Closed walks for free fermions on a graph of six sites and ten bonds

Each site has one fermion mode, and the number of particles is free. Enclose the lowest eigenvalue E₀ of
  (a) H = (−c₁†c₂ − c₁†c₃ − c₂†c₃ − c₂†c₄ − c₂†c₅ − c₃†c₄ − c₃†c₅ − c₃†c₆ − c₄†c₅ − c₅†c₆ + h.c.) − c₁†c₁ + c₂†c₂ + c₃†c₃ + c₄†c₄ + c₅†c₅ − c₆†c₆
  (b) H = (−c₁†c₂ + c₁†c₃ − c₂†c₃ + c₂†c₄ − c₂†c₅ − c₃†c₄ − c₃†c₅ + c₃†c₆ + c₄†c₅ − c₅†c₆ + h.c.)
  (c) H = (−c₁†c₂ − c₁†c₃ + c₂†c₃ − c₂†c₄ + c₂†c₅ + c₃†c₄ + c₃†c₅ − c₃†c₆ − c₄†c₅ − c₅†c₆ + h.c.)

Bounds, including intermediate ones, are rounded outwards (lower ones down, upper ones up). Percentages come from the rounded numbers as printed.

(a) Let T be the one-particle matrix. Filling its negative levels gives E₀ = (tr T − S)/2, with S = tr |T|. S is bounded through the traces of powers of T, which are sums over closed walks. Here tr T = 2. Applied to each site's unit vector, T, T² and T³ give
  site 1 (and 6, in another order): (−1, −1, −1, 0, 0, 0), (3, 1, 1, 2, 2, 1), (−5, −7, −8, −2, −3, −4)
  site 2 (and 5): (−1, 1, −1, −1, −1, 0), (1, 5, 1, 0, 0, 2), (−7, 3, −7, −6, −8, −3)
  site 3: (−1, −1, 1, −1, −1, −1), (1, 1, 6, 0, 1, 1), (−8, −7, 2, −8, −7, −8)
  site 4: (0, −1, −1, 1, −1, 0), (2, 0, 0, 4, 0, 2), (−2, −6, −8, 4, −6, −2)
Their squared norms add up to tr T² = 2·3 + 2·5 + 6 + 4 = 26, tr T⁴ = 2·20 + 2·31 + 40 + 24 = 166 and tr T⁶ = 2·167 + 2·216 + 294 + 160 = 1220. By Hölder's inequality, √((tr T²)³/tr T⁴) ≤ S ≤ √(n tr T²) for n sites. That is √(26³/166) ≤ S ≤ √(6·26), or 10.2897 ≤ S ≤ 12.4900.

By the rows' sums of absolute values, every level has a size x between 0 and 6. Sum over the levels a polynomial that is nonnegative there, and whose only odd power is x:
  (x − 2)²(6 − x)(x + 10) = −x⁴ + 72x² − 256x + 240, so S ≤ (−166 + 72·26 + 240·6)/256 = 1573/128 ≤ 12.2891
  (x² − 4x + 3)²(x² + 8x + 19) = x⁶ − 23x⁴ + 235x² − 384x + 171, so S ≤ (1220 − 23·166 + 235·26 + 171·6)/384 = 2269/192 ≤ 11.8178
Finally, E₀ = (2 − S)/2.

Hence −4.9089 ≤ E₀ ≤ −4.1448, a gap of 15% of the upper bound's depth below the spectrum's mean (at 1). Numerically (uncertified) E₀ ≈ −4.6492, so the upper bound has 66% of the slack.

(b) Here tr T = 0. Applied to each site's unit vector, T, T² and T³ give
  site 1 (and 6): (0, −1, 1, 0, 0, 0), (2, −1, 1, −2, 0, 1), (2, −5, 6, −2, −3, 1)
  site 2 (and 5): (−1, 0, −1, 1, −1, 0), (−1, 4, −1, 0, 2, 0), (−5, 0, −7, 7, −3, −3)
  site 3: (1, −1, 0, −1, −1, 1), (1, −1, 5, −2, −1, 1), (6, −7, 6, −7, −7, 6)
  site 4: (0, 1, −1, 0, 1, 0), (−2, 0, −2, 3, 0, −2), (−2, 7, −7, 2, 7, −2)
So tr T² = 2·2 + 2·4 + 5 + 3 = 20, tr T⁴ = 2·11 + 2·22 + 33 + 21 = 120 and tr T⁶ = 2·79 + 2·141 + 255 + 159 = 854. By Hölder's inequality, √(20³/120) ≤ S ≤ √(6·20), or 8.1649 ≤ S ≤ 10.9545.

Now x ≤ 5:
  (2x − 3)²(5 − x)(x + 8) = −4x⁴ + 187x² − 507x + 360, so S ≤ (−4·120 + 187·20 + 360·6)/507 = 5420/507 ≤ 10.6904
  (2x² − 8x + 7)²(2x² + 16x + 39) = 8x⁶ − 172x⁴ + 1894x² − 3584x + 1911, so S ≤ (8·854 − 172·120 + 1894·20 + 1911·6)/3584 ≤ 9.9158
  x(2x − 5)²(5 − x)(8x² + 80x + 225) = −32x⁶ + 1300x⁴ − 18125x² + 28125x, so S ≥ (32·854 − 1300·120 + 18125·20)/28125 ≥ 8.3138
Finally, E₀ = −S/2.

Hence −4.9579 ≤ E₀ ≤ −4.1569, a gap of 19% of the upper bound's depth below the spectrum's mean (at 0). Numerically E₀ ≈ −4.6489, so the upper bound has 61% of the slack.

(c) Here tr T = 0. Applied to each site's unit vector, T, T² and T³ give
  site 1 (and 6): (0, −1, −1, 0, 0, 0), (2, −1, −1, 0, −2, 1), (2, −5, −6, 2, −3, 3)
  site 2 (and 5): (−1, 0, 1, −1, 1, 0), (−1, 4, 1, 0, 2, −2), (−5, 4, 9, −5, 7, −3)
  site 3: (−1, 1, 0, 1, 1, −1), (−1, 1, 5, −2, 1, −1), (−6, 9, 2, 3, 9, −6)
  site 4: (0, −1, 1, 0, −1, 0), (0, 0, −2, 3, 0, 0), (2, −5, 3, −2, −5, 2)
So tr T² = 2·2 + 2·4 + 5 + 3 = 20, tr T⁴ = 2·11 + 2·26 + 33 + 13 = 120 and tr T⁶ = 2·87 + 2·205 + 247 + 71 = 902. By Hölder's inequality, √(20³/120) ≤ S ≤ √(6·20), or 8.1649 ≤ S ≤ 10.9545.

Now x ≤ 5:
  (2x − 3)²(5 − x)(x + 8) = −4x⁴ + 187x² − 507x + 360, so S ≤ (−4·120 + 187·20 + 360·6)/507 = 5420/507 ≤ 10.6904
  (x² − 4x + 3)²(x² + 8x + 19) = x⁶ − 23x⁴ + 235x² − 384x + 171, so S ≤ (902 − 23·120 + 235·20 + 171·6)/384 = 967/96 ≤ 10.0730
  x(2x − 5)²(5 − x)(8x² + 80x + 225) = −32x⁶ + 1300x⁴ − 18125x² + 28125x, so S ≥ (32·902 − 1300·120 + 18125·20)/28125 ≥ 8.3684
Finally, E₀ = −S/2.

Hence −5.0365 ≤ E₀ ≤ −4.1842, a gap of 20% of the upper bound's depth below the spectrum's mean (at 0). Numerically E₀ ≈ −4.9208, so the upper bound has 86% of the slack.